Barta bounds for the 4fδ level of NB¹¹⁺ at R = 2

An electron in ℝ³ has H = −½Δ − 7/r_A − 5/r_B in atomic units, with A and B fixed 2 apart. With ξ = (r_A+r_B)/2 and η = (r_B−r_A)/2, 4fδ is ρ²e^(2iφ)f(ξ)g(η), in cylindrical ρ and φ, where f has no node and g has one node. We enclose its energy E without any integral.

Bounds are rounded outwards (lower ones down, upper ones up). Gaps come from the printed bounds.

For E = −(1/2)p², 2r_Ar_B(H−E) acts on fg as the sum of
X = −(ξ²−1)∂² − 6ξ∂ + p²(ξ²−1) − 24ξ and Y = −(1−η²)∂² + 6η∂ + p²(1−η²) − 4η.
X's lowest eigenvalue α and Y's second β grow with p and cancel at 4fδ, so α + β ≥ 0 at some p proves E ≥ −(1/2)p². Barta's inequality, applied between the nodes, keeps them within the ranges of Xf/f and Yg/g for trial functions with the right numbers of nodes. These ratios have poles unless Xf and Yg vanish at the nodes.

From below, take p = 2.86, t = (ξ−1)/(ξ+1) in [0,1), and f = (ξ+1)^(1.2) e^(−2.86ξ)h(t). Then Xf/f has the term (5.72×4.2 − 24)ξ ≥ 0.024, and the rest is −10.464 − 3.84t − [t(1−t)²h″ + (3 − 11.04t − 3.4t²)h′]/h. Put h = exp(∫v dt) with v = 0.3. That makes the rest
−11.364 − 0.618t + 1.2t² − 0.09t³,
whose turning and end values are −11.3640 at t = 0, −11.4452 at 0.27 and −10.8720 at 1. Adding the ξ term's 0.024, α ≥ −11.422.
Put g = (η−0.23)exp(∫v dη) with v = ℓ + (η−0.23)(0.9 − 0.1η), where ℓ ≈ 0.7285 has the least degree that makes Yg vanish at 0.23. Then Yg/g = 8.1796 − 4η − 8.1796η² − (1−η²)(1.1950 + 0.7628η + 0.7476η² − 0.1846η³ + 0.01η⁴) + 6η(0.5215 + 0.923η − 0.1η²) − (−4.5351 − 1.6571η − 1.8η² + 0.2η³), the last bracket coming from differentiating the factor (η−0.23). That is
11.5197 + 0.0236η − 0.3942η² + 0.1474η³ + 0.7376η⁴ − 0.1846η⁵ + 0.01η⁶,
whose turning and end values are 11.8868 at η = −1, 11.4400 at −0.56, 11.5201 at 0.03, 11.4908 at 0.46 and 11.8594 at 1. So β ≥ 11.440, α + β ≥ 0.018, and E ≥ −(1/2)(2.86)² ≥ −4.090. Here and below, coefficients are shown rounded, but each step and value uses the exact ones.

From above, take p = 2.83, and f = (ξ+1)^(1.24) e^(−2.83ξ)h(t). Then Xf/f has the term (5.66×4.24 − 24)ξ ≤ −0.0016, and the rest is −10.7384 − 4.0176t − [t(1−t)²h″ + (3 − 10.84t − 3.48t²)h′]/h. Put h = exp(∫v dt) with v = 0.28. That makes the rest
−11.5784 − 1.0608t + 1.1312t² − 0.0784t³,
whose turning and end values are −11.5784 at t = 0, −11.8358 at 0.49 and −11.5864 at 1. Adding the ξ term's −0.0016, α ≤ −11.580.
Put g = (η−0.22)exp(∫v dη) with v = ℓ + (η−0.22)(0.85 − 0.08η), where ℓ ≈ 0.6936 has the least degree that makes Yg vanish at 0.22. Then Yg/g = 8.0089 − 4η − 8.0089η² − (1−η²)(1.1242 + 0.7190η + 0.6717η² − 0.1388η³ + 0.0064η⁴) + 6η(0.5066 + 0.8676η − 0.08η²) − (−4.6052 − 1.5471η − 1.7η² + 0.16η³)
= 11.4899 − 0.1324η − 0.6508η² + 0.2178η³ + 0.6653η⁴ − 0.1388η⁵ + 0.0064η⁶,
whose turning and end values are 11.5642 at η = −1, 11.3728 at −0.70, 11.4964 at −0.10, 11.2900 at 0.69 and 11.4573 at 1. So β ≤ 11.565, α + β ≤ −0.015, and E ≤ −(1/2)(2.83)² ≤ −4.004.

At p = 2.86, α's floor −11.422 becomes −14.28 without the coefficient 0.3. At p = 2.86, β's floor 11.440 becomes 10.60 with the node 0.23 at 0.18, 10.79 with the node 0.23 at 0.28, 5.24 without the coefficient 0.9 and 11.14 without the coefficient −0.1. Without (ξ+1)^(1.2), Xf/f would fall like −6.84ξ and give no bound.

Tuning p, the nodes and the polynomials in the two exponents, of the listed degrees in t and η, gives these bounds on E. It starts from a fit to the finite-difference results below. The slack is how far the floors lie under α and β at the true p.
degrees | lower | upper | gap/(−E) | slack under α, β | time
0, 1 | −5.89 | −3.47 | 59% | 3, 5 | 20 ms
0, 2 | −4.53 | −3.84 | 17% | 3, 0.2 | 50 ms
1, 3 | −4.078 | −4.018 | 1.5% | 0.01, 0.03 | 60 ms
1, 4 | −4.074 | −4.037 | 0.91% | 0.01, 0.01 | 70 ms
2, 5 | −4.0706 | −4.0694 | 0.029% | 0.002, 0.002 | 60 ms
3, 7 | −4.069844 | −4.069799 | 0.0011% | 2×10⁻⁵, 3×10⁻⁵ | 90 ms
4, 9 | −4.0698356 | −4.0698343 | 3.2×10⁻⁵% | 3×10⁻⁶, 1×10⁻⁶ | 0.1 s

Finite differences, uncertified, give E ≈ −4.06983 and α = −β ≈ −11.48, with g vanishing at η ≈ 0.226.